Critical couplings of the tail 1/r¹⁰ outside a hard core in two dimensions, from Birman–Schwinger traces

In the continuum in two dimensions, H = −∇² − g v(r) (ħ = 1, mass ½), with v(r) = 1/r¹⁰ outside a hard core at r = 1, where the wavefunction vanishes. Bound states with |m| = 1 appear at couplings g₁ < g₂ < …. Bound the first two from the sums Tₙ = Σⱼ gⱼ⁻ⁿ, then repeat for |m| = 2 and for |m| = 3.

Bounds are rounded outwards (lower ones down, upper ones up). Percentages come from the printed numbers.

At zero energy the decaying radial function is f/r, with f″ − f′/r = −g v f and f(∞) = 1. It fits the core when the Jost function D(g) = f(1) vanishes. In f = Σ(−g)ⁿfₙ, with f₀ = 1, the step from v fₙ to fₙ₊₁ turns r^(−p) into r^(2−p)/((p − 2)p). With D = Σ(−g)ⁿdₙ:

v f₀ = 1/r¹⁰
f₁ = 1/(80r⁸)
d₁ = 1/80 = 0.0125
v f₁ = 1/(80r¹⁸)
f₂ = 1/(23040r¹⁶)
d₂ = 1/23040 ≈ 0.00004340278
v f₂ = 1/(23040r²⁶)
f₃ = 1/(14376960r²⁴)
d₃ = 1/14376960 ≈ 6.955573×10⁻⁸
d₄ = 1/15642132480, d₅ = 1/26278782566400, d₆ ≈ 1.585563×10⁻¹⁷

Decimals are shown rounded, and later steps use unrounded values. D is the determinant Π(1 − g/gⱼ) of a positive kernel, so T₁ = d₁, T₂ = d₁T₁ − 2d₂, and so on by Newton's identities:

T₂ = 1/6400 − 1/11520 = 1/14400 ≈ 0.00006944444
T₃ = 1/1152000 − 1/1843200 + 1/4792320 = 1/1872000 ≈ 5.341880×10⁻⁷
T₄ = 1/149760000 − 1/331776000 + 1/1150156800 − 1/3910533120 = 49/11456640000 ≈ 4.276996×10⁻⁹
T₅ ≈ 3.449860×10⁻¹¹, T₆ ≈ 2.786959×10⁻¹³

Positivity means Tₙ^(−1/n) < g₁ < Tₙ₋₁/Tₙ. By Bonferroni's inequalities, the first zero of D cut off at order n is a lower bound for odd n and an upper one for even n. A validated node count gives 123.733384 < g₁ < 123.733385, and brackets give each printed bound's relative error, from the middle of that interval.

n | Tₙ^(−1/n) | Tₙ₋₁/Tₙ | zero at order n
1 | 80 (35%) | none | 80 (35%)
2 | 120.0 (3.0%) | 180 (45%) | none
3 | 123.24 (0.40%) | 130.0 (5.1%) | 120.9 (2.3%)
4 | 123.656 (0.063%) | 124.9 (0.94%) | 123.97 (0.19%)
5 | 123.719 (0.012%) | 123.98 (0.20%) | 123.721 (0.010%)
6 | 123.7309 (0.0020%) | 123.786 (0.043%) | 123.73386 (0.00038%)

Four traces also define a 2×2 Ritz problem, (T₁ − gT₂)(T₃ − gT₄) = (T₂ − gT₃)², or g² − 1404g + 159120 = 0. Its roots G₁ ≈ 124.346 and G₂ ≈ 1279.7 give g₁ ≤ 124.35, 1.9 times closer than T₃/T₄, and g₂ ≤ 1280. Taking G₂⁻⁴ ≈ 3.73×10⁻¹³ out of T₄ raises that trace's bound from 123.6560 to g₁ ≥ 123.6587, which removes 3.5% of its error. Taking G₁⁻² ≈ 0.000064675 out of T₂ gives g₂ ≥ 457, which is 18% below the node count's g₂ ≈ 558.12.

For |m| = 2, the divisor is (p − 2)(p + 2):
v f₀ = 1/r¹⁰
f₁ = 1/(96r⁸)
d₁ = 1/96 ≈ 0.01041667
v f₁ = 1/(96r¹⁸)
f₂ = 1/(30720r¹⁶)
d₂ = 1/30720 ≈ 0.00003255208
v f₂ = 1/(30720r²⁶)
f₃ = 1/(20643840r²⁴)
d₃ = 1/20643840 ≈ 4.844060×10⁻⁸
d₄ = 1/23781703680
T₂ = 1/9216 − 1/15360 = 1/23040 ≈ 0.00004340278
T₃ = 1/2211840 − 1/2949120 + 1/6881280 = 1/3870720 ≈ 2.583499×10⁻⁷
T₄ = 1/371589120 − 1/707788800 + 1/1981808640 − 1/5945425920 = 1/619315200 ≈ 1.614687×10⁻⁹
Then g² − 1680g + 241920 = 0, so 157.75 ≤ g₁ ≤ 159.1 and, from T₂, 507 ≤ g₂ ≤ 1521.

For |m| = 3, the divisor is (p − 2)(p + 4):
v f₀ = 1/r¹⁰
f₁ = 1/(112r⁸)
d₁ = 1/112 ≈ 0.008928571
v f₁ = 1/(112r¹⁸)
f₂ = 1/(39424r¹⁶)
d₂ = 1/39424 ≈ 0.00002536526
v f₂ = 1/(39424r²⁶)
f₃ = 1/(28385280r²⁴)
d₃ = 1/28385280 ≈ 3.522953×10⁻⁸
d₄ = 1/34516500480
T₂ = 1/12544 − 1/19712 = 1/34496 ≈ 0.00002898887
T₃ = 1/3863552 − 1/4415488 + 1/9461760 = 1/7244160 ≈ 1.380422×10⁻⁷
T₄ = 1/811345920 − 1/1359970304 + 1/3179151360 − 1/8629125120 = 59/84785648640 ≈ 6.958725×10⁻¹⁰
Then g² − 1980g + 351120 = 0, so 194.70 ≤ g₁ ≤ 197.0 and, from T₂, 559 ≤ g₂ ≤ 1784.

In these two cases node counts give g₁ ≈ 157.91 and 194.99, and g₂ ≈ 631.65 and 708.12, so g₂/g₁ goes from 4.51 to 4.00 and 3.63. Bargmann's 1/T₁ now falls short of g₁ by 39% and 43%, and T₂^(−1/2) by 3.9% and 4.7%. Since 197.0 < 457, the first |m| = 3 level binds before the second |m| = 1 level.